Temple and Schur bounds for Cu₄ as a butterfly

All 4 sites are Cu²⁺ (s = 1/2). H = Σ J Sᵢ·Sⱼ over 5 bonds (model values, cm⁻¹):
J = 25 on 2–3
J = 20 on 1–3, 1–4, 2–4
J = −11 on 1–2
Bound E(S), the lowest energy of total spin S, and find the ground state's spin.

Bounds are rounded outwards (lower ones down, upper ones up), and the terms of Schur's sum are rounded up. Errors and differences come from the printed numbers.

With S(…) summing spins, H is H₀ = −11 S₁·S₂ + 20 S(1,2)·S(3,4) plus V = 5 S₂·S₃. If S(1,2) and S(3,4) have spins a and b, H₀ has Kambe's levels ε = −15.5 a(a+1) − 10 b(b+1) + 10 S(S+1) + 8.25. Also 5 S₂·S₃ ≥ −5×(1/2)×(1/2 + 1) = −3.75.

By Weyl, a sector's nth level is at least its nth ε − 3.75; ρ is this bound for n = 2. Its first Kambe state has ⟨H⟩ = η ≥ E, where each bond of V adds J × projection factors × the dot product of the groups it joins. V's squared elements w to other states follow from 6j symbols, and only nonzero ones are listed. Temple gives E ≥ η − Σw/(ρ − η) if η < ρ. The Schur complement gives E ≥ L if L < ρ and Σ w/(ε − 3.75 − L) ≤ η − L.

S = 1, 3 multiplets: (a, b) = (1, 1) at ε = −22.75, (1, 0) at −2.75, (0, 1) at 8.25.
  η = −22.75 + 5×(1/2)×(1/2)×(−1) = −24, and ρ = −6.5.
  To (1, 0) at −2.75: w = 5²×1/8 = 3.125
  To (0, 1) at 8.25: w = 5²×1/8 = 3.125
  Temple: E ≥ −24 − 6.25/17.5 ≥ −24.358.
  Schur: L = −24.285 works, as 3.125/17.785 + 3.125/28.785 ≤ 0.1758 + 0.1086 = 0.2844 ≤ 0.285.

S = 0, 2 multiplets: (a, b) = (1, 1) at ε = −42.75, (0, 0) at 8.25.
  η = −42.75 + 5×(1/2)×(1/2)×(−2) = −45.25, and ρ = 4.5.
  To (0, 0) at 8.25: w = 5²×3/16 = 4.6875
  Temple: E ≥ −45.25 − 4.6875/49.75 ≥ −45.345.
  Schur: L = −45.345 works, as 4.6875/49.845 ≤ 0.0941 ≤ 0.095.

Diagonalization certifies −24.2533 ≤ E(1) ≤ −24.2532. Errors from that upper end, relative to η − E ≈ −24 + 24.2532 = 0.2532, with Schur and Ritz keeping the lowest Kambe states exactly:
  Weyl: ≥ −26.5 (887%)
  Temple: ≥ −24.358 (41%)
  1 state: ≥ −24.285 (13%), ≤ −24 (100%)
  2 states: ≥ −24.268 (5.8%), ≤ −24.146 (42%)
With the true second level, about −2.71, in place of ρ, Temple's formula would give −24 − 6.25/21.29 ≈ −24.294, an error of 16%.

For other spins Weyl gives E(2) ≥ 13.5 from (1, 1). So S = 0 is lowest, by between −24.2533 + 45.25 = 20.9967 and −24.2532 + 45.345 = 21.0918 cm⁻¹.